The first gap of a non-separable three-dimensional optical lattice, without searching the zone

An atom in the infinite continuum has H = −(∂x² + 0.75∂y² + ∂z²) + V, of period 2π in each coordinate, with

V = −0.4 C₁ − 0.6 C₂ − 0.6 C₃ + 0.1 C₄ − 0.3 C₅
C₁ = cos x
C₂ = cos y
C₃ = cos z
C₄ = cos x cos y
C₅ = cos x cos z

All quantities are dimensionless, and Eₙ(k) is the nth Bloch level. Bound Δ = min E₂(k) − max E₁(k).

Bounds are rounded outwards (lower ones down, upper ones up). Percentages and bounds on Δ come from the printed numbers.

First compare with separable potentials. For factors in [−1, 1], a product falls short of 1 by at most the sum of their shortfalls, and is at most the mean of their squares. Both bounds are exact at the origin:

−1 + cos x + cos y ≤ C₄ ≤ 1/2 + (1/4) cos 2x + (1/4) cos 2y
−1 + cos x + cos z ≤ C₅ ≤ 1/2 + (1/4) cos 2x + (1/4) cos 2z
V ≥ V₋ = −0.25 − 0.3 cos x − 0.075 cos 2x − 0.5 cos y − 0.6 cos z − 0.075 cos 2z
V ≤ V₊ = 0.35 − 0.7 cos x + 0.025 cos 2x − 0.6 cos y + 0.025 cos 2y − 0.9 cos z

Their bands are sums of one-dimensional bands, whose edges are periodic or antiperiodic levels. Leaving out the constants:

axis | V₋: band 1 starts above | V₋: band 2 starts above | V₊: band 1 ends below
x | −0.047 | 0.392 | −0.147
y | −0.144 | 0.388 | −0.157
z | −0.167 | 0.509 | −0.281

So E₁ ≤ 0.35 − 0.147 − 0.157 − 0.281 = −0.235 and, exciting along x, E₂ ≥ −0.25 + 0.392 − 0.144 − 0.167 = −0.169. That proves Δ ≥ 0.066.

Next put walls at x, y, z = ±π. Every Bloch state is allowed by free (Neumann) walls, and every state within hard (Dirichlet) walls obeys any Bloch condition. So at all k, E₂ is at least the second free level N₂, and E₁ at most the first hard level D₁. The box's states separate by parity. Term by term V ≥ −(0.4×1 + 0.6×1 + 0.6×1 + 0.1×1 + 0.3×1) = −2, and subdividing the cell proves V ≥ v = −1.81.

The factor cosⁿ(x/2) vanishes on the walls, and has ⟨−∂x²⟩ = n²/(8n − 4) and ⟨cos hx⟩ = n!²/[(n − h)!(n + h)!]. The product with n = 2, 2 and 2 has kinetic energy 1/3 + 1/4 + 1/3, and ⟨C₁⟩ = 2/3, ⟨C₂⟩ = 2/3, ⟨C₃⟩ = 2/3, ⟨C₄⟩ = 4/9 and ⟨C₅⟩ = 4/9. So D₁ ≤ −0.238, which with the bound from V₋ gives Δ ≥ 0.069.

N₂ is the least of the second all-even free level and the other parities' lowest ones.

In large bases of sines and cosines, Ritz's method and a Schur complement, with V ≥ −1.81 on the omitted functions, give:

walls | first function | its energy | lowest level | second level
free | 1 | 0 | [−0.471, −0.470] | [0.581, 0.582]
free | sin(z/2) | 0.55 | [0.265, 0.266] | –
free | sin(y/2) | 0.4875 | [0.106, 0.107] | –
free | sin(x/2) | 0.45 | [0.09856, 0.09857] | –
free | sin(y/2) sin(z/2) | 1.0375 | [0.855, 0.856] | –
free | sin(x/2) sin(z/2) | 0.925 | [0.662, 0.663] | –
free | sin(x/2) sin(y/2) | 0.9625 | [0.737, 0.738] | –
free | sin(x/2) sin(y/2) sin(z/2) | 1.4375 | [1.308, 1.309] | –
hard | cos(x/2) cos(y/2) cos(z/2) | −0.1625 | [−0.29415, −0.29414] | –

So N₂ ≥ 0.09856, from the sin(x/2) level, D₁ ≤ −0.29414, and Δ ≥ 0.39270. Conversely, E₂ ≤ 0.09857 at k = (1/2, 0, 0) and E₁ ≥ −0.29415 at (1/2, 1/2, 1/2), so Δ ≤ 0.39272. Reflected in the walls, a box's states are Bloch states, and here the walls lose nothing within the precision. Smaller bases, with at least one function for each level, fall short of that upper bound on Δ as follows.

kinetic energy up to | free functions | N₂ ≥ | D₁ ≤ | Δ ≥ | relative shortfall | time
1 | 13 | −0.86 | −0.16 | −0.70 | 278% | 35 ms
2.5 | 36 | 0.05 | −0.20 | 0.25 | 36% | 0.1 s
5 | 88 | 0.0983 | −0.2929 | 0.3912 | 0.39% | 36 ms
10 | 213 | 0.09855 | −0.29413 | 0.39268 | 0.010% | 45 ms

Moving one pair of walls to 0 and 2π gives N₂ ≥ −0.384 and D₁ ≤ 0.22 for x; N₂ ≥ −0.432 and D₁ ≤ 0.228 for y; N₂ ≥ −0.416 and D₁ ≤ 0.453 for z. Each of these fails to separate the bands.